Ground-state bootstrap of coupled anharmonic modes

On the whole of ℝ², with ħ = 1, H = ½(p_x² + p_y²) + V and
  V = 2x² + x⁴ + 2y² + y⁴ − 0.1xy² − 0.5xy³.
Bound the ground energy E₀ on both sides.

Bounds, including derived ones, are rounded outwards (lower ones down, upper ones up). Widths, growth factors and percentages come from the printed numbers, and keep two significant digits.

The partial derivatives of V are
  V_x = 4x³ − 0.5y³ − 0.1y² + 4x
  V_y = −1.5xy² + 4y³ − 0.2xy + 4y
Stationarity, ⟨[H, O]⟩ = 0, gives
  O = xp_x: ⟨p_x²⟩ = 4⟨x⁴⟩ − 0.5⟨xy³⟩ − 0.1⟨xy²⟩ + 4⟨x²⟩
  O = yp_y: ⟨p_y²⟩ = −1.5⟨xy³⟩ + 4⟨y⁴⟩ − 0.2⟨xy²⟩ + 4⟨y²⟩
  O = p_x: 4⟨x³⟩ − 0.5⟨y³⟩ − 0.1⟨y²⟩ + 4⟨x⟩ = 0
  O = p_y: −1.5⟨xy²⟩ + 4⟨y³⟩ − 0.2⟨xy⟩ + 4⟨y⟩ = 0
So E₀ = ⟨ε⟩, with ε = 3x⁴ − 1.5xy³ + 3y⁴ − 0.25xy² + 4x² + 4y².

Every state has ⟨O†O⟩ ≥ 0, and the ground state also has ⟨O†[H, O]⟩ ≥ 0, as O cannot lower its energy. For O = ∂_x + W, with a polynomial W, these are ⟨P⟩ ≥ 0 and ⟨N⟩ ≥ 0, where
  P = xV_x + W² − W_x, N = ½V_xx − 2WV_x + 0.5|∇W|², and likewise in the other variables.

From below:
  O = ∂_x + 2.2x: P₁ = 4x⁴ − 0.5xy³ − 0.1xy² + 8.84x² − 2.2
  O = ∂_y + 2.2y: P₂ = −1.5xy³ + 4y⁴ − 0.2xy² + 8.84y² − 2.2
  ε − 0.5P₁ − 0.5P₂ = x⁴ − 0.5xy³ + y⁴ − 0.1xy² − 0.42x² − 0.42y² + 2.2
This equals 2.06 + vᵀGv, where the positive pivots of G's Gaussian elimination show that it is a sum of squares:
  v = (y², xy, x², x, 1), G = [1, −0.25, −0.14, −0.05, −0.21; −0.25, 0.28, 0, 0, 0; −0.14, 0, 1, 0, −0.23; −0.05, 0, 0, 0.04, 0; −0.21, 0, −0.23, 0, 0.14], pivots ≈ 1.0, 0.22, 0.97, 0.037, 0.0027
Hence E₀ ≥ 2.06.

From above:
  O = ∂_x + 2.7x: N₃ = −21.6x⁴ + 2.7xy³ + 0.54xy² − 15.6x² + 5.645
  O = ∂_y + 2.7y: N₄ = 8.1xy³ − 21.6y⁴ + 1.08xy² − 1.5xy − 15.6y² − 0.1x + 5.645
  −ε − 0.2N₃ − 0.2N₄ = 1.32x⁴ − 0.66xy³ + 1.32y⁴ − 0.074xy² − 0.88x² + 0.3xy − 0.88y² + 0.02x − 2.258
This equals −2.59 + vᵀGv:
  v = (y², xy, x², x, 1), G = [1.32, −0.33, −0.093, −0.037, −0.44; −0.33, 0.186, 0, 0, 0.15; −0.093, 0, 1.32, 0, −0.442; −0.037, 0, 0, 0.004, 0.01; −0.44, 0.15, −0.442, 0.01, 0.332], pivots ≈ 1.3, 0.10, 1.3, 0.0021, 0.0052
Hence E₀ ≤ 2.59.

Give weight 1 to x and y and weight 2 to each momentum. Both conditions, for all O up to a total weight, and stationarity, for products of two such O, form a semidefinite program in the moments. Its least and greatest ⟨H⟩ bound E₀, and its duals are checked exactly. The width between the bounds is relative to the zero-point energy, E₀ − min V ≈ 2.28.

constraints | free moments | lower | upper | width | seconds
⟨V⟩ with position moments only | 14 | −0.0001 | none | — | 0.01
weight 2, without ⟨O†[H, O]⟩ ≥ 0 | 11 | 2.10 | none | — | 0.02
weight 2 (8 operators) | 17 | 2.10 | 2.55 | 0.20 | 0.04
weight 3 (16 operators) | 35 | 2.28243 | 2.2920 | 0.0042 | 0.1
weight 4 (30 operators) | 52 | 2.2829334 | 2.282989 | 2.4×10⁻⁵ | 0.4
weight 5 (50 operators) | 85 | 2.28293458 | 2.28293460 | 8.8×10⁻⁹ | 2

Trial states give E₀ ≤ 2.28378 (Hartree product) and E₀ ≤ 2.28293459 (44 oscillator states a variable). The bootstrap's upper bound passes the first at weight 4.

With constraints left out at weight 3, each bound's distance from the opposite end of the best interval, [2.28293458, 2.28293459], grows by the factor in brackets:

restriction | lower | upper
no O above weight 2 mixes variables | 2.2791 (×7.6) | 2.294 (×1.2)
⟨O†O⟩ only without momenta | 1.19 (×2200) | 2.55 (×29)
⟨O†[H, O]⟩ ≥ 0 only to weight 2, stationarity kept | 2.10 (×360) | 2.55 (×29)
no O of weight 3 acts on x | 2.192 (×180) | 2.42 (×15)
no O of weight 3 acts on y | 2.191 (×180) | 2.42 (×15)

The same constraints bound other means. The further columns are uncertified.

mean of | certified at weight 3 | a loose optimum at weight 2, without ⟨O†[H, O]⟩ ≥ 0 | Hartree product state
x | [0.0020, 0.0044] | 0.0034 | 0.0032
y | [−0.0008, 0.0016] | 0.00025 | 0.00014
x² | [0.1981, 0.2004] | 0.23 | 0.20
y² | [0.1983, 0.2006] | 0.23 | 0.20
xy | [0.0039, 0.0054] | 0.0026 | 0 within 10⁻⁴
x⁴ | [0.1138, 0.1179] | 0.051 | 0.11
p_x² | [1.2550, 1.2629] | 1.10 | 1.26

The variance of x is at least 0.198, so the dipole sum rule makes its polarizability at least 4 × 0.198² ≥ 0.156. A Gaussian with variances 0.2 and 0.2 gives E₀ ≤ 2.29000, above the best upper bound by 0.31% of the zero-point energy. The harmonic approximation min V + ½Σω, with min V ≈ 0 and ω ≈ 2, 2, gives 2, which is provably too low.